The order of levels in a Coulomb potential with a 1/r⁴ core in two dimensions

(a) A particle in two dimensions has H = −∇² + V with V = 1/r⁴ − 8/r (ħ²/2m = 1). Let E(n, ℓ) be the level with n radial nodes and angular momentum ℓ ≥ 0. Place E(1, 1) among the nodeless levels E(0, ℓ).
(b) As in (a), with V = 9/r⁴ − 8/r.

Bounds are rounded outwards (lower ones down, upper ones up). Percentages come from the rounded numbers as printed.

(a) Sector ℓ = 1. Writing ψ = re^(iθ)f(r) makes f a radial function in 4 dimensions, with ∇²f = f″ + 3f′/r and weight r³. Let ξ = P exp(−∫W dr) have one node. States that vanish at ξ's node form a subspace of codimension one, on which Barta's argument works on each side, so E(1, 1) ≥ inf U with U = Hξ/ξ = V + div W − W² + (2WP′ − ∇²P)/P and div W = W′ + 3W/r. W is chosen to cancel the pole, and primes mean d/dr. Take P = r − 7/4 and W = 7/6 − 91/(96r²). Then
  2WP′ − ∇²P = 7/3 − 3/r − 91/(48r²) = (7/(3r) + 13/(12r²))(r − 7/4)
  V + div W − W² = −49/36 − 9/(2r) + 637/(288r²) − 91/(96r³) + 935/(9216r⁴)
  U = −49/36 − 13/(6r) + 949/(288r²) − 91/(96r³) + 935/(9216r⁴)
  r⁴(U + 53/30) = 73r⁴/180 − 13r³/6 + 949r²/288 − 91r/96 + 935/9216 = (r − 5/2)²[(73/180)(r − 25/146)² + 1217/280320] + 191r²/3840 + r/768 ≥ 0
so E(1, 1) ≥ −53/30 > −1.767.

Take φ = r² e^(−5r/3) and the orthogonal χ = (r − 12/5)φ. Matrix elements are taken as (g, Hh) = ∫(g′h′ + Vgh). Averaging over the normalized φ², ⟨rⁿ⁺¹⟩/⟨rⁿ⟩ = 3(n + 8)/10, so ⟨1/r⁴⟩ = 250/1701, ⟨1/r³⟩ = 100/567, ⟨1/r²⟩ = 50/189, ⟨1/r⟩ = 10/21, ⟨r⟩ = 12/5 and ⟨r²⟩ = 162/25. Then
  (φ, Hφ) = ⟨25/9 − 44/(3r) + 4/r² + 1/r⁴⟩ = 25/9 − 440/63 + 200/189 + 250/1701 = −5105/1701
  (φ, Hχ) = ⟨25r/9 − 23 + 206/(5r) − 48/(5r²) + 1/r³ − 12/(5r⁴)⟩ = 20/3 − 23 + 412/21 − 160/63 + 100/567 − 200/567 = 323/567
  (χ, Hχ) = ⟨25r²/9 − 94r/3 + 517/5 − 2832/(25r) + 601/(25r²) − 24/(5r³) + 144/(25r⁴)⟩ = 18 − 376/5 + 517/5 − 1888/35 + 1202/189 − 160/189 + 160/189 = −1307/945
  ‖χ‖² = ⟨r² − 24r/5 + 144/25⟩ = 162/25 − 288/25 + 144/25 = 18/25
The Ritz values solve (E + 5105/1701)(E + 6535/3402) = 2608225/5786802, so E(0, 1) ≤ −16745/6804 − √((175/324)² + 2608225/5786802) < −3.322 and E(1, 1) ≤ −16745/6804 + √((175/324)² + 2608225/5786802) < −1.599.

Sector ℓ = 2, where ψ = r²f(r) times a harmonic and the weight is r⁵. Take f = φ = r^(3/2) e^(−2r), so that f′/φ = 3/(2r) − 2. Averaging over the normalized φ², ⟨rⁿ⁺¹⟩/⟨rⁿ⟩ = (n + 9)/4, so ⟨1/r⁴⟩ = 16/105, ⟨1/r²⟩ = 2/7 and ⟨1/r⟩ = 1/2. Then
  kinetic = ⟨4 − 6/r + 9/(4r²)⟩ = 4 − 3 + 9/14 = 23/14
  potential = ⟨−8/r + 1/r⁴⟩ = −4 + 16/105 = −404/105
and E(0, 2) ≤ 23/14 − 404/105 = −463/210 < −2.204.

Sector ℓ = 3, where ψ = r³f(r) times a harmonic and the weight is r⁷. Here H ≥ inf U with U = V + div W − W² and div W = W′ + 7W/r. For W = 9/8,
  div W = 63/(8r) and W² = 81/64
  U = −81/64 − 1/(8r) + 1/r⁴
  r⁴(U + 83/64) = r⁴/32 − r³/8 + 1 = (r − 3)²(r²/32 + r/16 + 3/32) + 5/32 ≥ 0
so E(0, 3) ≥ −83/64 > −1.297.

So E(0, 2) < E(1, 1) < E(0, 3), with −1.767 ≤ E(1, 1) ≤ −1.599, a width of 8.9% of its numerical height above E(0, 1). Numerically (uncertified), E(1, 1) ≈ −1.6312, E(0, 1) ≈ −3.5205, E(0, 2) ≈ −2.2251 and E(0, 3) ≈ −1.2781.

(b) Sector ℓ = 1. Writing ψ = re^(iθ)f(r) makes f a radial function in 4 dimensions, with ∇²f = f″ + 3f′/r and weight r³. The Kratzer potential V₀ = 21/(4r²) − 48/(5r) has levels eₙ = −576/(25(n + 3)²). Since
  r⁴(V − V₀) = 8r³/5 − 21r²/4 + 9 = (r − 2)²(8r/5 + 11/80) + (81/80)(r − 26/9)² ≥ 0
min–max gives E(1, 1) ≥ −36/25.

Take φ = r^(7/2) e^(−3r/2) and the orthogonal χ = (r − 11/3)φ. Averaging over the normalized φ², ⟨rⁿ⁺¹⟩/⟨rⁿ⟩ = (n + 11)/3, so ⟨1/r⁴⟩ = 9/560, ⟨1/r³⟩ = 3/80, ⟨1/r²⟩ = 1/10, ⟨1/r⟩ = 3/10, ⟨r⟩ = 11/3 and ⟨r²⟩ = 44/3. Then
  (φ, Hφ) = ⟨9/4 − 37/(2r) + 49/(4r²) + 9/r⁴⟩ = 9/4 − 111/20 + 49/40 + 81/560 = −1081/560
  (φ, Hχ) = ⟨9r/4 − 113/4 + 1003/(12r) − 539/(12r²) + 9/r³ − 33/r⁴⟩ = 33/4 − 113/4 + 1003/40 − 539/120 + 27/80 − 297/560 = 41/105
  (χ, Hχ) = ⟨9r²/4 − 38r + 1183/6 − 3278/(9r) + 6253/(36r²) − 66/r³ + 121/r⁴⟩ = 33 − 418/3 + 1183/6 − 1639/15 + 6253/360 − 99/40 + 1089/560 = −1607/1008
  ‖χ‖² = ⟨r² − 22r/3 + 121/9⟩ = 44/3 − 242/9 + 121/9 = 11/9
The Ritz values solve (E + 1081/560)(E + 1607/1232) = 1681/13475, so E(0, 1) ≤ −9963/6160 − √((241/770)² + 1681/13475) < −2.089 and E(1, 1) ≤ −9963/6160 + √((241/770)² + 1681/13475) < −1.145.

Sector ℓ = 2, where ψ = r²f(r) times a harmonic and the weight is r⁵. Take f = φ = r³ e^(−2r), so that f′/φ = 3/r − 2. Averaging over the normalized φ², ⟨rⁿ⁺¹⟩/⟨rⁿ⟩ = (n + 12)/4, so ⟨1/r⁴⟩ = 16/495, ⟨1/r²⟩ = 8/55 and ⟨1/r⟩ = 4/11. Then
  kinetic = ⟨4 − 12/r + 9/r²⟩ = 4 − 48/11 + 72/55 = 52/55
  potential = ⟨−8/r + 9/r⁴⟩ = −32/11 + 16/55 = −144/55
and E(0, 2) ≤ 52/55 − 144/55 = −92/55 < −1.672.

Sector ℓ = 4, where ψ = r⁴f(r) times a harmonic and the weight is r⁹. Here H ≥ inf U with U = V + div W − W² and div W = W′ + 9W/r. For W = 5/6,
  div W = 15/(2r) and W² = 25/36
  U = −25/36 − 1/(2r) + 9/r⁴
  r⁴(U + 227/288) = 3r⁴/32 − r³/2 + 9 = (r − 4)²(3r²/32 + r/4 + 1/2) + 1 ≥ 0
so E(0, 4) ≥ −227/288 > −0.789.

So E(0, 2) < E(1, 1) < E(0, 4), with −1.440 ≤ E(1, 1) ≤ −1.145, a width of 29% of its numerical height above E(0, 1). These bounds don't place E(0, 3). Numerically (uncertified), E(1, 1) ≈ −1.1673, E(0, 1) ≈ −2.1797, E(0, 2) ≈ −1.6877, E(0, 3) ≈ −1.1564 and E(0, 4) ≈ −0.7652.